The equation of state of the pair-hopping model on the chain

Spin-½ electrons move on an infinite one-dimensional lattice. The bonds are j–(j+1). Each site has two bonds.

  H = Σ_bonds [−t T_ij − W P_ij] + Σ_sites U d_i,

with T_ij = Σ_σ (c†_iσ c_jσ + h.c.), n_i = n_i↑ + n_i↓, d_i = n_i↑ n_i↓ and P_ij = c†_i↑ c†_i↓ c_j↓ c_j↑ + h.c. Here t = 1, W = 1 and U = 4. Let e(n) be the ground-state energy per site at n electrons per site. What do bounds on it prove about the chemical potential, the charge gap at n = 1 and phase separation?

Bounds are rounded outwards (lower ones down, upper ones up), the lines' intercepts down and trial values Φ up. Percentages come from the printed numbers.

Lower bounds come from Anderson's argument. In a symmetry-averaged state equivalent terms have equal means, so one cell of H − μ Σ n_i has the same mean as any cluster operator h with the same total coefficient for each type of term. That mean is at least the lowest level of h over all particle numbers. The coefficients are optimized on the sites 0 1 2 3, and then on 0 1 2 3 4 5 6 7, there with T_ij and S_i·S_j allowed on further pairs (S_i the spin at i), in 9 s a point. Upper bounds are from matrix-product states of bond dimension up to 56. The gap between the two is given relative to the energy that the upper bound gains over uncorrelated sites, filled at random so as to minimize just the on-site terms.

At n = 1, with sites numbered from 1 as listed, the coefficients on four sites, at μ = 2.5, round to
  h = −0.5(T_12 + T_34)/2 − 0.5 T_23 − 0.5(P_12 + P_34)/2 − 0.5 P_23 + 0.35(d_1 + d_4)/2 + 3.65(d_2 + d_3)/2 − 0.42(n_1 + n_4)/2 − 2.08(n_2 + n_3)/2.
With 0, 1, 2, … electrons the lowest levels are about 0.00, −1.59, −2.76, −3.05, −3.308, −3.297, −3.25, −2.33, −1.00. The proved minimum gives e ≥ −3.3079 + 2.5 = −0.8079.

The table's other lower bounds, including all those on 8 sites, come from separate certificates that are not shown. Unless stated otherwise, what follows uses the better lower bound in each row. Each certificate holds at every density, as a line of slope μ below e(n).
n | lower bound, 4 sites | lower bound, 8 sites | upper bound | uncorrelated sites | gap | the better bound's line
1/3 | −0.6376 | −0.6114 | −0.5982 | 0 | 2.2% | −0.1171 − 1.483n
1/2 | −0.9069 | −0.8216 | −0.7953 | 0 | 3.3% | −0.3581 − 0.927n
2/3 | −0.9843 | −0.9136 | −0.8862 | 0 | 3.1% | −0.7623 − 0.227n
1 | −0.8079 | −0.6958 | −0.6725 | 0 | 3.5% | −2.6638 + 1.968n
4/3 | 0.3490 | 0.4197 | 0.4471 | 1.3333 | 3.1% | −5.2163 + 4.227n
3/2 | 1.0931 | 1.1784 | 1.2047 | 2.0000 | 3.3% | −6.2766 + 4.97n
5/3 | 2.0291 | 2.0553 | 2.0685 | 2.6667 | 2.2% | −7.0814 + 5.482n
Exactly, e(0) = 0 and e(2) = 4.

Since e is convex, its slopes on either side of n lie between those of any chords to a lower and a higher density. The best chords give:
  n = 1/3: μ ≥ (−0.6114 − 0)/(1/3) ≥ −1.84 and μ ≤ (−0.7953 + 0.6114)/(1/6) ≤ −1.10
  n = 1/2: μ ≥ (−0.8216 + 0.5982)/(1/6) ≥ −1.35 and μ ≤ (−0.8862 + 0.8216)/(1/6) ≤ −0.38
  n = 2/3: μ ≥ (−0.9136 + 0.7953)/(1/6) ≥ −0.71 and μ ≤ (−0.6725 + 0.9136)/(1/3) ≤ 0.73
  n = 1: μ ≥ (−0.6958 + 0.8862)/(1/3) ≥ 0.57 and μ ≤ (0.4471 + 0.6958)/(1/3) ≤ 3.43
  n = 4/3: μ ≥ (0.4197 + 0.6725)/(1/3) ≥ 3.27 and μ ≤ (1.2047 − 0.4197)/(1/6) ≤ 4.71
  n = 3/2: μ ≥ (1.1784 − 0.4471)/(1/6) ≥ 4.38 and μ ≤ (2.0685 − 1.1784)/(1/6) ≤ 5.35
  n = 5/3: μ ≥ (2.0553 − 1.2047)/(1/6) ≥ 5.10 and μ ≤ (4 − 2.0553)/(1/3) ≤ 5.84
The charge gap at n = 1, the jump of the slope, is at most 3.43 − 0.57 = 2.86. Chords cannot show that it is positive.

If two densities coexist, e is linear between them. That rules out these pairs, and any that enclose them:
  0 and 1/2: mixed with weights 1/3 and 2/3, they have energy at least −0.5478, but e(1/3) ≤ −0.5982;
  1/3 and 2/3: mixed with weights 1/2 and 1/2, they have energy at least −0.7625, but e(1/2) ≤ −0.7953;
  1/2 and 1: mixed with weights 2/3 and 1/3, they have energy at least −0.7797, but e(2/3) ≤ −0.8862;
  2/3 and 4/3: mixed with weights 1/2 and 1/2, they have energy at least −0.2470, but e(1) ≤ −0.6725;
  1 and 3/2: mixed with weights 1/3 and 2/3, they have energy at least 0.5536, but e(4/3) ≤ 0.4471;
  4/3 and 5/3: mixed with weights 1/2 and 1/2, they have energy at least 1.2375, but e(3/2) ≤ 1.2047;
  3/2 and 2: mixed with weights 2/3 and 1/3, they have energy at least 2.1189, but e(5/3) ≤ 2.0685.

At a given μ the density minimizes e − μn. A line a + sn and a trial value Φ of e − μn then require a + (s − μ)n ≤ Φ.
  At μ = 0 the state with n = 2/3 reaches −0.8862, so n ≥ (−0.8862 + 0.3581)/(−0.927) ≥ 0.56 and n ≤ (−0.8862 + 2.6638)/1.968 ≤ 0.91.
  At μ = 1.5 the state with n = 1 reaches −2.1725, so n ≥ (−2.1725 + 0.7623)/(−0.227 − 1.5) ≥ 0.81 and n ≤ (−2.1725 + 2.6638)/(1.968 − 1.5) ≤ 1.05.
  At μ = 2.5 the state with n = 1 reaches −3.1725, so n ≥ (−3.1725 + 2.6638)/(1.968 − 2.5) ≥ 0.95 and n ≤ (−3.1725 + 5.2163)/(4.227 − 2.5) ≤ 1.19.
  At μ = 4 the state with n = 4/3 reaches −4.8862, so n ≥ (−4.8862 + 2.6638)/(1.968 − 4) ≥ 1.09 and n ≤ (−4.8862 + 6.2766)/(4.97 − 4) ≤ 1.44.